The mixture A₅BC in a one-dimensional trap, with contact forces

Five bosons A of mass 1, one particle B of mass 6 and one particle C of mass 4 move in ℝ, each with p²/2m + ½mx² (ħ = ω = 1). A pair at distance r has V = 0.1δ(r) for AA, V = −0.2δ(r) for AB, V = 0.4δ(r) for AC and V = −0.2δ(r) for BC. E is the ground-state energy.

Bounds, including those on the pairs' levels, are rounded outwards (lower ones down, upper ones up). The gap and percentages come from the printed numbers.

The total mass is 5 + 6 + 4 = 15. Post's identity makes H − 1/2 a sum of pair terms ½wp² + ½kr² + V, with k = mm′/15 and w = (m + m′)²/(15mm′). For gδ(r) the lowest level is η√(wk), where 2Γ(¾ − η/2)/Γ(¼ − η/2) = −γ and γ = g/(w³k)^¼.
pair | number | k | w | √(wk) | γ | η | level ≥
AA | 10 | 1/15 | 4/15 | 0.1333 | 0.5303 | 0.7450 | 0.0993
AB | 5 | 2/5 | 49/90 | 0.4667 | −0.3968 | 0.2378 | 0.1109
AC | 5 | 4/15 | 5/12 | 0.3333 | 1.0733 | 0.9116 | 0.3038
BC | 1 | 8/5 | 5/18 | 0.6667 | −0.46476 | 0.1844 | 0.1229
So E ≥ 0.5 + 10 × 0.0993 + 5 × 0.1109 + 5 × 0.3038 + 0.1229 = 3.6894.

The internal kinetic energy of A₅ can be reshared, since any normalized mix of pᵢ − P/N, pⱼ − P′/N′ and two species' relative momentum is conjugate to r, with P and P′ their total momenta. A share s from N bosons of total mass M gives like pairs w = 4s/M, and n unlike pairs √w = Σ√(s(N − 1)²/Mn) + √((M + M′)²/15MM′n). A gives 0.23 (was 1/3) to AA, 0.54 (was 2/5) to AB and 0.23 (was 4/15) to AC (20 ms to optimize).
pair | w, rounded down | √(wk) | γ | η | level ≥
AA | 0.23 × 4/5 ≥ 0.18400 | 0.1108 | 0.7005 | 0.8046 | 0.0891
AB | [√(0.54 × 16/25) + √(121/2250)]² ≥ 0.67203 | 0.5185 | −0.3388 | 0.2813 | 0.1458
AC | [√(0.23 × 16/25) + √(27/500)]² ≥ 0.37951 | 0.31812 | 1.1512 | 0.93049 | 0.2960
BC | 5/18 ≥ 0.27777 | 0.6667 | −0.46477 | 0.1844 | 0.1229
Now E ≥ 0.5 + 10 × 0.0891 + 5 × 0.1458 + 5 × 0.2960 + 0.1229 = 3.7229.

From above take exp(−½Σar²), with a = 0.052 for AA, 0.47 for AB, 0.14 for AC and 2 for BC. A pair has ⟨r²⟩ = (1/2)R and ⟨δ⟩ = 1/√(πR), where R is its resistance in a network of conductances a. Modes within A have stiffness 5 × 0.052 + 1 × 0.47 + 1 × 0.14 = 0.87. Energies are rounded up.
pair | R | (1/4)a(1/m + 1/m′) | (1/4)kR | ⟨V⟩ | all such pairs
AA | 2/0.87 ≈ 2.299 | 0.0260 | 0.0384 | 0.0373 | 1.0170
AB | (4/5)/0.87 + 1/2.8685 ≈ 1.26815 | 0.1371 | 0.1269 | −0.1002 | 0.8190
AC | (4/5)/0.87 + 1/1.780 ≈ 1.481 | 0.0438 | 0.0988 | 0.1855 | 1.6405
BC | 1/2.5393 ≈ 0.3938 | 0.2084 | 0.1576 | −0.1798 | 0.1862
With the centre of mass, E ≤ 4.1627.

So 3.7229 ≤ E ≤ 4.1627. The gap 0.4398 is 22% of the trial state's Σ|⟨V⟩| = 1.98, and resharing closed 7% of Post's. Gaussians of the unrounded widths overshoot the reshared levels by totals of 0.0661 for AA, 0.0669 for AB, 0.2618 for AC and 0.0312 for BC, leaving 0.0138 for the trial state's extra kinetic energy and rounding. Repulsion wins, as E is above the free 3.5.

Changing only AB gives:
V for AB | A's share to AB | Post | reshared | upper
0.2δ(r) | 0.37 | 4.750 | 4.752 | 5.112
−0.1δ(r) | 0.48 | 4.018 | 4.028 | 4.407
−0.4δ(r) | 0.66 | 2.865 | 3.021 | 3.647